Six strictly correlated electrons in a row of three model atoms

On a continuous line, the density ρ is a sum of normalized peaks, with weights 0.75 for exp(−3|x|), 2 for exp(−2|x − 6|) and 3.25 for exp(−|x − 10|). Pairs at distance d repel with w = 1/d. V is the least mean repulsion of any plan, a joint distribution of the six positions with density ρ.

Bounds on the repulsion are rounded outwards (lower ones down, upper ones up). Gaps come from the printed numbers.

Let N(x) be the mean number to the left of x. For falling, convex w, Seidl's plan is optimal (Colombo, De Pascale and Di Marino): draw t uniformly from (0, 1), and put the electrons where N(x) = t, t + 1, t + 2, t + 3, t + 4 and t + 5. It keeps the count in every interval as steady as whole numbers allow. Here the electrons' territories meet at x = 5.28, 6.12, 8.18, 9.74 and 10.49.

To bound its energy, cut t into K equal slices. Since w is convex, a pair's mean repulsion in a slice is at least w at its mean distance (Jensen), and at most the chord of w there, drawn across all distances that the positions' ranges allow (w at the least, if they are unbounded). For K = 5, with the chords from unrounded positions:
t | ranges of the positions | mean positions | repulsion ≥ | ≤
0 to 0.2 | −∞ to −0.21, 5.28 to 5.58, 6.12 to 6.26, 8.18 to 8.73, 9.74 to 9.89, 10.49 to 10.71 | −0.54, 5.44, 6.19, 8.47, 9.81, 10.59 | 6.14 | 6.48
0.2 to 0.4 | −0.21 to 0.02, 5.58 to 5.77, 6.26 to 6.46, 8.73 to 9.09, 9.89 to 10.02, 10.71 to 11.00 | −0.08, 5.68, 6.36, 8.92, 9.95, 10.85 | 6.33 | 6.61
0.4 to 0.6 | 0.02 to 0.31, 5.77 to 5.90, 6.46 to 6.77, 9.09 to 9.35, 10.02 to 10.15, 11.00 to 11.40 | 0.144, 5.837, 6.602, 9.226, 10.081, 11.185 | 6.12 | 6.40
0.6 to 0.8 | 0.31 to 4.44, 5.90 to 6.01, 6.77 to 7.36, 9.35 to 9.56, 10.15 to 10.30, 11.40 to 12.09 | 1.45, 5.96, 7.03, 9.46, 10.22, 11.71 | 5.73 | 6.19
0.8 to 1 | 4.44 to 5.28, 6.01 to 6.12, 7.36 to 8.18, 9.56 to 9.74, 10.30 to 10.49, 12.09 to ∞ | 4.97, 6.06, 7.78, 9.65, 10.39, 13.09 | 6.14 | 7.03

Averaging over the slices, with the last upper bound standing for V in gap/V:
K | V ≥ | V ≤ | gap/V | time
1 | 5.58 | no bound | – | 0.02 s
2 | 5.86 | 8.88 | 49% | 0.02 s
5 | 6.092 | 6.542 | 7.3% | 0.04 s
20 | 6.139 | 6.177 | 0.62% | 0.2 s
100 | 6.14340 | 6.14599 | 0.042% | 0.9 s
500 | 6.143724 | 6.143961 | 0.0039% | 4 s

The dual certificate is the Kantorovich potential u, whose slope at x is the leftward force from the other electrons when one is at x. With u(−∞) = 0, uncertified and from unrounded positions:
x | ρ | N(x) | the others | u′ | u
−1 | 0.056 | 0.019 | 5.3, 6.1, 8.2, 9.8, 10.5 | 0.07 | 0.59
0 | 1.1 | 0.375 | 5.7, 6.4, 9.0, 10.0, 11.0 | 0.08 | 0.67
1 | 0.056 | 0.732 | 6.0, 7.1, 9.5, 10.2, 11.8 | 0.10 | 0.76
2 | 0.0040 | 0.750 | 6.0, 7.2, 9.5, 10.3, 11.9 | 0.14 | 0.88
3 | 0.0066 | 0.754 | 6.0, 7.2, 9.5, 10.3, 11.9 | 0.22 | 1.06
4 | 0.041 | 0.772 | 6.0, 7.3, 9.5, 10.3, 12.0 | 0.42 | 1.36
5 | 0.28 | 0.896 | 6.1, 7.8, 9.7, 10.4, 12.8 | 1.12 | 2.05
6 | 2.0 | 1.780 | 4.2, 7.3, 9.5, 10.3, 12.0 | 0.48 | 3.81
7 | 0.35 | 2.696 | 0.6, 6.0, 9.5, 10.2, 11.7 | −0.64 | 2.53
8 | 0.26 | 2.952 | 5.2, 6.1, 9.7, 10.4, 13.5 | 0.15 | 2.33
9 | 0.60 | 3.345 | 0.0, 5.7, 6.4, 10.0, 10.9 | 1.06 | 2.86
10 | 1.6 | 4.375 | 0.0, 5.7, 6.4, 9.0, 11.0 | −0.15 | 4.10
11 | 0.60 | 5.402 | 0.0, 5.8, 6.5, 9.1, 10.0 | −1.40 | 2.53
12 | 0.22 | 5.780 | 4.2, 6.0, 7.3, 9.5, 10.3 | −0.60 | 1.61
13 | 0.081 | 5.919 | 5.1, 6.1, 7.9, 9.7, 10.4 | −0.31 | 1.18
14 | 0.030 | 5.970 | 5.2, 6.1, 8.1, 9.7, 10.5 | −0.19 | 0.93
15 | 0.011 | 5.989 | 5.3, 6.1, 8.1, 9.7, 10.5 | −0.13 | 0.77

Moving the peaks, with their shapes fixed (K = 200):
centres | V ≥ | V ≤
0, 3, 5 | 8.9017 | 8.9031
0, 4.5, 7.5 | 7.08815 | 7.08908
0, 9, 15 | 5.26189 | 5.26285
0, 12, 20 | 4.86475 | 4.86573